A waveguide of width 2 with two bulges

x | 0 | 2 | 6 | 7 | 11 | 14 | 15 | 16 | 18 | 20 | 24 | 27 | 29
ceiling | 2 | 2 | 4 | 5 | 5 | 5 | 5 | 7 | 6 | 4 | 4 | 7 | 4
floor | 0 | 1 | 2 | 3 | 4 | 4 | 3 | 4 | 3 | 2 | 3 | 3 | 2

Two hard walls run straight between these heights, and level beyond them. Bound the eigenvalues λₙ of −∇² below the continuum.

Bounds are rounded outwards (lower ones down, upper ones up), and all levels with the potential V are rounded down. Gaps and percentages come from the printed numbers.

The continuum's edge is π²/4 = 2.467401. A cross-section of width w costs at least V = π²/w², so the lowest level of −f″ + Vf is a lower bound. Trial states f(x) times the local transverse ground state instead see W = V + (π²(a² + ab + b²)/3 + (a − b)²/4)/w², where a and b are the floor's and ceiling's slopes. So every level of −f″ + Wf is an upper bound (Born–Huang).

x | w | a, b | Ww²
0 to 2 | 2 to 1 | 1/2, 0 | 13π²/12 + 1/16 = 10.75
2 to 6 | 1 to 2 | 1/4, 1/2 | 55π²/48 + 1/64 = 11.32
6 to 7 | 2 | 1, 1 | 2π² = 19.74
7 to 11 | 2 to 1 | 1/4, 0 | 49π²/48 + 1/64 = 10.09
11 to 14 | 1 | 0, 0 | π² = 9.870
14 to 15 | 1 to 2 | −1, 0 | 4π²/3 + 1/4 = 13.41
15 to 16 | 2 to 3 | 1, 2 | 10π²/3 + 1/4 = 33.15
16 to 18 | 3 | −1/2, −1/2 | 5π²/4 = 12.34
18 to 20 | 3 to 2 | −1/2, −1 | 19π²/12 + 1/16 = 15.69
20 to 24 | 2 to 1 | 1/4, 0 | 49π²/48 + 1/64 = 10.09
24 to 27 | 1 to 4 | 0, 1 | 4π²/3 + 1/4 = 13.41
27 to 29 | 4 to 2 | −1/2, −3/2 | 25π²/12 + 1/4 = 20.81

At the energy edge − κ², the solution that decays on the left starts with f′/f = κ. By Sturm, a level lies lower exactly if f has a node or ends with f′/f < −κ. In unit steps, integrate with each step's least V at κ = 1.2, and with its largest W at κ = 0.48. The integration carries unrounded values.

to x | w there | least V | f′/f | largest W | f′/f
1 | 3/2 | 2.467 | 1.200 | 4.780 | 1.526
2 | 1 | 4.386 | 1.813 | 10.755 | 2.913
3 | 5/4 | 6.317 | 2.294 | 11.325 | 3.014
4 | 3/2 | 4.386 | 1.843 | 7.248 | 2.246
5 | 7/4 | 3.223 | 1.498 | 5.033 | 1.690
6 | 2 | 2.467 | 1.224 | 3.698 | 1.245
7 | 2 | 2.467 | 1.202 | 4.935 | 1.626
8 | 7/4 | 2.467 | 1.200 | 3.295 | 1.089
9 | 3/2 | 3.223 | 1.466 | 4.485 | 1.476
10 | 5/4 | 4.386 | 1.822 | 6.458 | 2.044
11 | 1 | 6.317 | 2.294 | 10.091 | 2.799
12 | 1 | 9.870 | 2.972 | 9.870 | 2.763
13 | 1 | 9.870 | 2.974 | 9.870 | 2.763
14 | 1 | 9.870 | 2.974 | 9.870 | 2.763
15 | 2 | 2.467 | 1.296 | 13.409 | 3.342
16 | 3 | 1.097 | 0.602 | 8.287 | 2.465
17 | 3 | 1.097 | 0.421 | 1.371 | 0.267
18 | 3 | 1.097 | 0.346 | 1.371 | −0.710
19 | 5/2 | 1.097 | 0.309 | 2.510 | −1.318
20 | 2 | 1.579 | 0.616 | 3.922 | −1.586
21 | 7/4 | 2.467 | 1.132 | 3.295 | node
22 | 3/2 | 3.223 | 1.461 | 4.485 | –
23 | 5/4 | 4.386 | 1.822 | 6.458 | –
24 | 1 | 6.317 | 2.294 | 10.091 | –
25 | 2 | 2.467 | 1.270 | 13.409 | –
26 | 3 | 1.097 | 0.597 | 3.352 | –
27 | 4 | 0.617 | 0.070 | 1.490 | –
28 | 3 | 0.617 | −0.377 | 2.312 | –
29 | 2 | 1.097 | −0.489 | 5.203 | –

The first ends above −1.2 with no node, so no level is below 1.027. The second has a node, so λ₁ ≤ 2.238. These and finer steps give these levels, where with V only the first is a bound:

step | levels with V | with W
1 | 1.083, 1.360, 2.074, 2.123 | 2.235
1/4 | 1.247, 1.436, 2.290, 2.3859 | 2.070, 2.084
1/32 | 1.310, 1.464, 2.366, 2.4515 | 1.965, 2.035

Cutting off a lead 1.5 widths down with a Robin wall of coefficient κ leaves a tail that costs at least its threshold minus κ². So λₙ is at least the smaller of that and the cut region's n-th level, which finite elements bound by Lehmann–Goerisch. The same functions, with tails that decay at the rate κ, give upper bounds. Binding is the edge minus the upper bound.

n | κ | lower | upper | binding/edge | gap/binding
1 | 0.8745 | 1.70241 | 1.70243 | 31.0% | 0.0026%
2 | 0.7509 | 1.90337 | 1.90339 | 22.9% | 0.0035%

Neumann cuts at x = 0 and 29 leave level 3 at or above 2.932, so exactly two levels lie below the edge. Of the binding energies of the first two, in steps of 1/32, V gives 151% and 178%, and W gives 66% and 77%. The stepped V also has two spurious levels.